An electron in a layer with image forces and an electric field: local-energy bounds

In effective atomic units, H = −½ d²/dz² + 0.25/z + 10z acts in the 1D continuum region 0 < z < 1, with ψ = 0 on both walls. The 1/z term is the repulsion from an image charge. The electric force is 10, towards the left wall. Bound E, the lowest level, from both sides.

Bounds, including intermediate ones, are rounded outwards (lower ones down, upper ones up). Gaps and shortfalls come from the printed numbers.

Since 0.25/z + 10z ≥ 3.15, and the lowest level without it is at least 4.934, E ≥ 8.084.

Put z = x and write ψ = f(x). On 0 < x < 1,
  Hf = [−2x f″ + (1 + 40x²)f]/(4x).
The boundary conditions are f(0) = 0 and f(1) = 0. If f > 0 inside, E lies between the extremes of the local energy e = Hf/f (Barta). For e to stay finite, f needs f″(0) = ½f′(0) and f″(1) = 0.

For f = a₀ + a₁x + a₂x² + a₃x³ + a₄x⁴ that means a₀ = 0, a₁ − 4a₂ = 0, a₀ + a₁ + a₂ + a₃ + a₄ = 0 and a₂ + 3a₃ + 6a₄ = 0, so f = 12x + 3x² − 29x³ + 14x⁴ = x(1 − x)(12 + 15x − 14x²). Then e = (351 + 466x + 600x² − 560x³)/(48 + 60x − 56x²), which is least at x = 0 and greatest at x = 1, so 7.3125 ≤ E ≤ 857/52.

Degree 5 allows:
  f = x(1 − x)(4 + 5x − 10x² + 4x³) = 4x + x² − 15x³ + 14x⁴ − 4x⁵,
  f′ = 4 + 2x − 45x² + 56x³ − 20x⁴,
  f″ = 2 − 90x + 168x² − 80x³,
  4x·Hf = 181x² − 191x³ + 214x⁴ − 604x⁵ + 560x⁶ − 160x⁷,
  e = (181 − 10x + 204x² − 400x³ + 160x⁴)/(16 + 20x − 40x² + 16x³).
Expand both polynomials in x^j(1 − x)^(4 − j):
j | numerator | denominator | ratio
0 | 181 | 16 | 11.31
1 | 714 | 84 | 8.50
2 | 1260 | 116 | 10.86
3 | 702 | 60 | 11.70
4 | 135 | 12 | 11.25
The denominators are positive, so f has no other zero and e is a weighted mean of the ratios. Rows 1 and 3 prove 8.50 ≤ E ≤ 11.70. Subdivision sharpens that to 9.89 ≤ E ≤ 11.36, with e least near x = 0.26.

Degree 8 does better:
  f = x(1 − x)(12 + 15x − 27x² − 15x³ + 45x⁴ − 28x⁵ + 6x⁶) = 12x + 3x² − 42x³ + 12x⁴ + 60x⁵ − 73x⁶ + 34x⁷ − 6x⁸,
  f′ = 12 + 6x − 126x² + 48x³ + 300x⁴ − 438x⁵ + 238x⁶ − 48x⁷,
  f″ = 6 − 252x + 144x² + 1200x³ − 2190x⁴ + 1428x⁵ − 336x⁶,
  4x·Hf = 507x² + 150x³ − 2268x⁴ + 2760x⁵ − 2449x⁶ + 3106x⁷ − 2926x⁸ + 1360x⁹ − 240x¹⁰,
  e = (507 + 657x − 1611x² + 1149x³ − 1300x⁴ + 1806x⁵ − 1120x⁶ + 240x⁷)/(48 + 60x − 108x² − 60x³ + 180x⁴ − 112x⁵ + 24x⁶).
Expand both polynomials in x^j(1 − x)^(7 − j):
j | numerator | denominator | ratio
0 | 507 | 48 | 10.563
1 | 4206 | 396 | 10.621
2 | 12978 | 1260 | 10.300
3 | 20694 | 1980 | 10.452
4 | 18071 | 1740 | 10.386
5 | 9192 | 896 | 10.259
6 | 2624 | 256 | 10.250
7 | 328 | 32 | 10.250
Rows 6 and 1, rounded outwards, prove 10.250 ≤ E ≤ 10.622.

The next level is Δ ≈ 15.2 higher. Polynomials fitted to flatten e about a numerical solution's energy, checked exactly, give:
degree | lower | upper | gap/Δ | seconds
6 | 9.9 | 11.0 | 0.072 | 0.008
8 | 10.378 | 10.408 | 0.0020 | 0.01
10 | 10.3924 | 10.3938 | 9.2e-5 | 0.02
12 | 10.393071 | 10.393121 | 3.3e-6 | 0.02
15 | 10.39309589 | 10.39309601 | 7.9e-9 | 0.03

At E ≈ 10.393 the eigenfunction's series begins x + 0.25x² − 3.44x³ + 1.09x⁴ + 3.86x⁵, and f/12 begins x + 0.25x² − 3.5x³ + x⁴ + 5x⁵. The printed f of degree 8 has ⟨z⟩ ≈ 0.4630, against 0.4644 for the eigenfunction (both uncertified). Its bounds are 0.024 Δ apart, while its mean energy is only 1.5e-5 Δ above E (from unrounded values). The comparison bound falls short of the best upper bound by 0.15 Δ (potential's minimum).

The lowest level of H + gz is concave in g, with slope ⟨z⟩. Local-energy bounds put it above 10.439515 at g = 0.1, above 10.346634 at g = −0.1 and below 10.393096 at g = 0. The two chords give 0.46419 ≤ ⟨z⟩ ≤ 0.46462.